The hyperfine ground state of an organic triplet with 12 nuclei

A spin 1, S₁, has H = Σ A S₁·I (model values, MHz) with 1 × ¹H (I = 1/2, A = 40), 2 × ¹H (I = 1/2, A = 24), 2 × ¹⁴N (I = 1, A = 20), 4 × ¹³C (I = 1/2, A = 15), 1 × ¹⁴N (I = 1, A = 4) and 2 × ¹H (I = 1/2, A = −8). Bound the lowest energy E₀.

Bounds are rounded outwards (lower ones down, upper ones up), term by term in the sums for δ. Errors come from the printed bounds.

E₀ is at least the sum of the minima of H's parts, and for spins a ≤ b a dot product lies between −a(b+1) and ab. Nucleus by nucleus, E₀ ≥ −40×(1/2)×(1 + 1) − 2×24×(1/2)×(1 + 1) − 2×20×1×(1 + 1) − 4×15×(1/2)×(1 + 1) − 4×1×(1 + 1) − 2×8×1×(1/2) = −244.

Call the groups' total spins S₂ to S₇. A star of bonds has no sign problem, so by Perron–Frobenius the ground state has each at its largest size, K = 1/2 for S₂, 2×1/2 = 1 for S₃, 2×1 = 2 for S₄, 4×1/2 = 2 for S₅, 1 for S₆ and 2×1/2 = 1 for S₇. Lieb–Mattis gives its total spin, S = |1/2 + 1 + 2 + 2 + 1 − 1 − 1| = 9/2. The collinear state gives E₀ ≤ −1×(40×1/2 + 24×1 + 20×2 + 15×2 + 4×1 + 8×1) = −126, and group by group E₀ ≥ −40×(1/2)×(1 + 1) − 24×1×(1 + 1) − 20×1×(2 + 1) − 15×1×(2 + 1) − 4×1×(1 + 1) − 8×1×1 = −209.

Slice the couplings into nested layers, each with one coupling to a sum of spins S(…):
  16 S₁·S₂ ≥ −16×(1/2)×(1 + 1) = −16
  4 S₁·S(2,3) ≥ −4×1×(3/2 + 1) = −10
  5 S₁·S(2,3,4) ≥ −5×1×(7/2 + 1) = −22.5
  11 S₁·S(2,3,4,5) ≥ −11×1×(11/2 + 1) = −71.5
  4 S₁·S(2…6) ≥ −4×1×(13/2 + 1) = −30
  −8 S₁·S₇ ≥ −8×1×1 = −8
So E₀ ≥ −158.

The negative couplings give at least −8, and the positive ones can be treated better. Split S₁ into 2 spins 1/2, and minimize each alone. For spin 1/2 and A > 0 the ground state has every group up and the central spin down, mixed with single flip-flops. Its energy is −ΣAK/2 − δ, where the secular equation reads δ = Σ A²K/(2ΣAK + 2δ − A). Here 2ΣAK = 236 and A²K = 40²×1/2 = 800, 24²×1 = 576, 20²×2 = 800, 15²×2 = 450, 4²×1 = 16. The right side falls with δ, so upper and lower bounds alternate, starting from half the largest A:
  δ ≤ 20 gives δ ≥ 800/236 + 576/252 + 800/256 + 450/261 + 16/272 ≥ 3.38 + 2.28 + 3.12 + 1.72 + 0.05 = 10.55
  δ ≥ 10.55 gives δ ≤ 800/217.1 + 576/233.1 + 800/237.1 + 450/242.1 + 16/253.1 ≤ 3.69 + 2.48 + 3.38 + 1.86 + 0.07 = 11.48
  δ ≤ 11.48 gives δ ≥ 800/218.96 + 576/234.96 + 800/238.96 + 450/243.96 + 16/254.96 ≥ 3.653 + 2.451 + 3.347 + 1.844 + 0.062 = 11.357
  δ ≥ 11.357 gives δ ≤ 800/218.714 + 576/234.714 + 800/238.714 + 450/243.714 + 16/254.714 ≤ 3.658 + 2.455 + 3.352 + 1.847 + 0.063 = 11.375
So E₀ ≥ −8 − 2×(236/4 + 11.375) = −148.75.

From above, couple spins of sizes a and b to c (a ⊗ b → c), step by step. In a coupled state Sᵢ acts as gᵢS(X) (projection theorem), with g = 1 at first. Joining X to Y adds the energy G times the product S(X)·S(Y), where G = Σ A gᵢgⱼ over the bonds between them:
  Align S(1,7) to 2: g = 1/2, inner bonds −8×1 = −8.
  Align S(2,3,4,5) to 11/2: g = 1/11 for spin 1/2, 2/11 for spin 1 and 4/11 for spin 2.
  S(1,7) with S(2,3,4,5), 2 ⊗ 11/2 → 7/2: product (15.75 − 6 − 35.75)/2 = −13, G = 40×(1/11)×(1/2) + 24×(2/11)×(1/2) + 20×(4/11)×(1/2) + 15×(4/11)×(1/2) = 114/11, energy −1482/11; g scales by (6 − 13)/15.75 = −4/9 and 13/9.
  S(1…5,7) with S₆, 7/2 ⊗ 1 → 9/2: product (24.75 − 15.75 − 2)/2 = 3.5, G = 4×(−2/9) = −8/9, energy −28/9.
So E₀ ≤ −8 − 1482/11 − 28/9 = −14438/99, with S = 9/2.

Diagonalizing 154 states certifies −148.10 ≤ E₀ ≤ −148.09 MHz. Measured from the upper end, and relative to the 22.09 that it gains below the collinear state, the errors are 434% for nuclei, 276% for groups, 45% for layers, 3.0% for δ and 10% for the coupled state. At total Sᶻ = 9/2, ⟨Sᶻ⟩ ≈ −0.782 for S₁, 0.427 for S₂, 0.917 for S₃, 1.862 for S₄, 1.897 for S₅, 0.989 for S₆ and −0.809 for S₇, which add up to it apart from rounding.